The lowest D level of three bosons on a centre of charge 15, from its neighbours in Z

Three identical spinless bosons of unit mass and charge −1 move around a fixed charge Z = 15. In the continuum and in atomic units, H = Σᵢ(pᵢ²/2 − 15/rᵢ) + Σᵢ<ⱼ 1/rᵢⱼ. The sector D has L = 2 and even parity, with multiplets at E₁ ≤ E₂ ≤ …. Separate calculations give lower bounds on E₁ for two other values of the attracting charge Z, and for each a trial state with kinetic energy at most T, ⟨Σ1/rᵢ⟩ at least A and repulsion at most B:
Z | E₁ ≥ | T | A | B
10 | −97.46284 | 97.46218 | 20.26380 | 7.71366
18 | −327.12829 | 327.12738 | 37.15253 | 14.49092
What do these prove about E₁ at Z = 15, with no new integrals?

Bounds are rounded outwards (lower ones down, upper ones up), with square roots rounded up and E₁/Z² down. Gaps come from the printed bounds.

E₁ is a minimum over states, so each row gives an upper bound T − 15A + B. Shrinking all lengths by s makes that s²T − s(15A − B), whose least value is −(15A − B)²/(4T).
From Z = 10: 15A − B = 296.24334, so E₁ ≤ −198.78116 as it stands, and E₁ ≤ −225.11326 at s ≈ 1.5198.
From Z = 18: 15A − B = 542.79703, so E₁ ≤ −215.66965 as it stands, and E₁ ≤ −225.16352 at s ≈ 0.8296.

Without repulsion the sector begins with 1s²3d at −237.5, so E₁ ≥ −(19/18)Z² ≥ −237.5. Gaps below are measured from −225.16352, relative to the 12.33648 between these two.

1. In lengths 1/Z, H/Z² has a unit attracting charge and a positive repulsion of strength 1/Z. So E₁/Z² can only rise as Z falls, and E₁ ≥ (5/6)² × (−327.12829) ≥ −227.17243, a gap of 16%.
2. A minimum of linear functions of Z is concave, and lies above its chords. As 15 = (3/8)·10 + (5/8)·18, E₁ ≥ (3/8)(−97.46284) + (5/8)(−327.12829) ≥ −241.00375, a gap of 128%. Even −(19/18)Z² alone would lose (19/18) × 5 × 3 = 15.8 to this chord, against the 15.8 lost here.
3. Likewise E₁/Z² is concave in 1/Z. As 1/15 = (1/4)/10 + (3/4)/18, E₁ ≥ 225[(1/4)(−0.97462840) + (3/4)(−1.00965522)] ≥ −225.20217, a gap of 0.31%.
4. By the dilation above, √(−E₁) is a maximum of the linear functions (ZA − B)/(2√T), so it's convex in Z. Then √(−E₁) ≤ (3/8) × 9.8723270 + (5/8) × 18.0866882, and E₁ ≥ −225.18913, a gap of 0.21%.
5. Its slope never exceeds the limit √(19/18), so Z = 10 alone gives √(−E₁) ≤ 9.8723270 + 5 × 1.0274024, and E₁ ≥ −225.28026, a gap of 0.95%.

Thus −225.18913 ≤ E₁ ≤ −225.16352, by step 4. Uncertified, an interpolation of separate variational energies at Z = 4, 6, 10 and 18 gives E₁ ≈ −225.16973, and step 4 with those energies as inputs gives −225.18829. So of the gap of 0.02561, about 0.00621 is in the borrowed trial state, 0.01856 in the chord and 0.00084 in the given lower bounds.